Barta bounds for the 2pπ level of SH¹⁶⁺ at R = 0.5

An electron in ℝ³ has H = −½Δ − 16/r_A − 1/r_B in atomic units, with A and B fixed 0.5 apart. With ξ = (r_A+r_B)/0.5 and η = (r_B−r_A)/0.5, 2pπ is ρe^(iφ)f(ξ)g(η), in cylindrical ρ and φ, where f has no node and g has no node. We enclose its energy E without any integral.

Bounds are rounded outwards (lower ones down, upper ones up). Gaps come from the printed bounds.

The atomic ψ = ρe^(iφ)exp(−8r_A) has Hψ/ψ = −32 − 1/r_B, which has no floor. With both cusps, ρe^(iφ)exp(−8r_A − (1/2)r_B) has Hψ/ψ = −257/8 − 4cos θ, where AB subtends θ at the electron, so −289/8 ≤ E ≤ −225/8.

For E = −8p², 2r_Ar_B(H−E) acts on fg as the sum of
X = −(ξ²−1)∂² − 4ξ∂ + p²(ξ²−1) − 8.5ξ and Y = −(1−η²)∂² + 4η∂ + p²(1−η²) − 7.5η.
X's lowest eigenvalue α and Y's lowest β grow with p and cancel at 2pπ, so α + β ≥ 0 at some p proves E ≥ −8p². By Barta's inequality they lie within the ranges of Xf/f and Yg/g for positive trial functions.

From below, take p = 2.07, t = (ξ−1)/(ξ+1) in [0,1), and f = (ξ+1)^(0.06) e^(−2.07ξ)h(t). Then Xf/f has the term (4.14×2.06 − 8.5)ξ ≥ 0.0284, and the rest is −0.3684 − 0.0636t − [t(1−t)²h″ + (2 − 10.16t − 0.12t²)h′]/h. Put h = exp(∫v dt) with v = 0.01. That makes the rest
−0.3884 + 0.0379t + 0.0014t² − 0.0001t³,
which runs from −0.3884 at t = 0 to −0.3492 at 1. Adding the ξ term's 0.0284, α ≥ −0.360.
Put g = exp(∫v dη) with v = 1.89 + 0.12η. Then Yg/g = 4.2849 − 7.5η − 4.2849η² − (1−η²)(3.6921 + 0.4536η + 0.0144η²) + 4η(1.89 + 0.12η)
= 0.5928 − 0.3936η − 0.1272η² + 0.4536η³ + 0.0144η⁴,
whose turning and end values are 0.4200 at η = −1, 0.7034 at −0.46, 0.4100 at 0.63 and 0.5400 at 1. So β ≥ 0.410, α + β ≥ 0.05, and E ≥ −8(2.07)² ≥ −34.28. Here and below, coefficients are shown rounded, but each step and value uses the exact ones.

From above, take p = 2.052, and f = (ξ+1)^(0.07) e^(−2.052ξ)h(t). Then Xf/f has the term (4.104×2.07 − 8.5)ξ ≤ −0.00472, and the rest is −0.4273 − 0.0749t − [t(1−t)²h″ + (2 − 10.068t − 0.14t²)h′]/h. Put h = exp(∫v dt) with v = 0.01. That makes the rest
−0.4473 + 0.0257t + 0.0016t² − 0.0001t³,
which runs from −0.4473 at t = 0 to −0.4201 at 1. Adding the ξ term's −0.00472, α ≤ −0.424.
Put g = exp(∫v dη) with v = 1.95 + 0.03η. Then Yg/g = 4.2107 − 7.5η − 4.2107η² − (1−η²)(3.8325 + 0.117η + 0.0009η²) + 4η(1.95 + 0.03η)
= 0.3782 + 0.183η − 0.2591η² + 0.117η³ + 0.0009η⁴,
whose turning and end values are −0.1800 at η = −1, 0.4201 at 0.59, 0.4189 at 0.87 and 0.4200 at 1. So β ≤ 0.421, α + β ≤ −0.003, and E ≤ −8(2.052)² ≤ −33.68.

At p = 2.07, α's floor −0.360 becomes −0.404 without the coefficient 0.01. At p = 2.07, β's floor 0.410 becomes −7.02 without the coefficient 1.89 and −0.06 without the coefficient 0.12. Without (ξ+1)^(0.06), Xf/f would fall like −0.22ξ and give no bound.

Tuning p and the polynomials in the two exponents, of the listed degrees in t and η, gives these bounds on E. It starts from a fit to the finite-difference results below. The slack is how far the floors lie under α and β at the true p.
degrees | lower | upper | gap/(−E) | slack under α, β | time
0, 0 | −104 | −10 | 278% | 0.06, 8 | 4 ms
0, 1 | −36.2 | −33.6 | 7.7% | 0.06, 0.4 | 40 ms
1, 2 | −33.99 | −33.80 | 0.56% | 1×10⁻⁵, 0.04 | 80 ms
1, 3 | −33.856 | −33.820 | 0.11% | 1×10⁻⁵, 0.008 | 70 ms
2, 4 | −33.8294 | −33.8247 | 0.014% | <10⁻⁶, 0.0009 | 90 ms
3, 6 | −33.82600 | −33.82588 | 0.00035% | <10⁻⁶, 2×10⁻⁵ | 0.1 s
4, 8 | −33.8259240 | −33.8259234 | 1.8×10⁻⁶% | <10⁻⁶, <10⁻⁶ | 0.2 s

Finite differences, uncertified, give E ≈ −33.8259 and α = −β ≈ −0.4227. At degree 2, the best Yg/g touches its floor at −1.00 (weight 0.08) and 0.65 (weight 0.92), the weights being the Lagrange multipliers of the search for the highest floor. As a distribution these have ⟨η⟩ = 0.52 and ⟨η²⟩ = 0.47, against the true 0.57 and 0.41.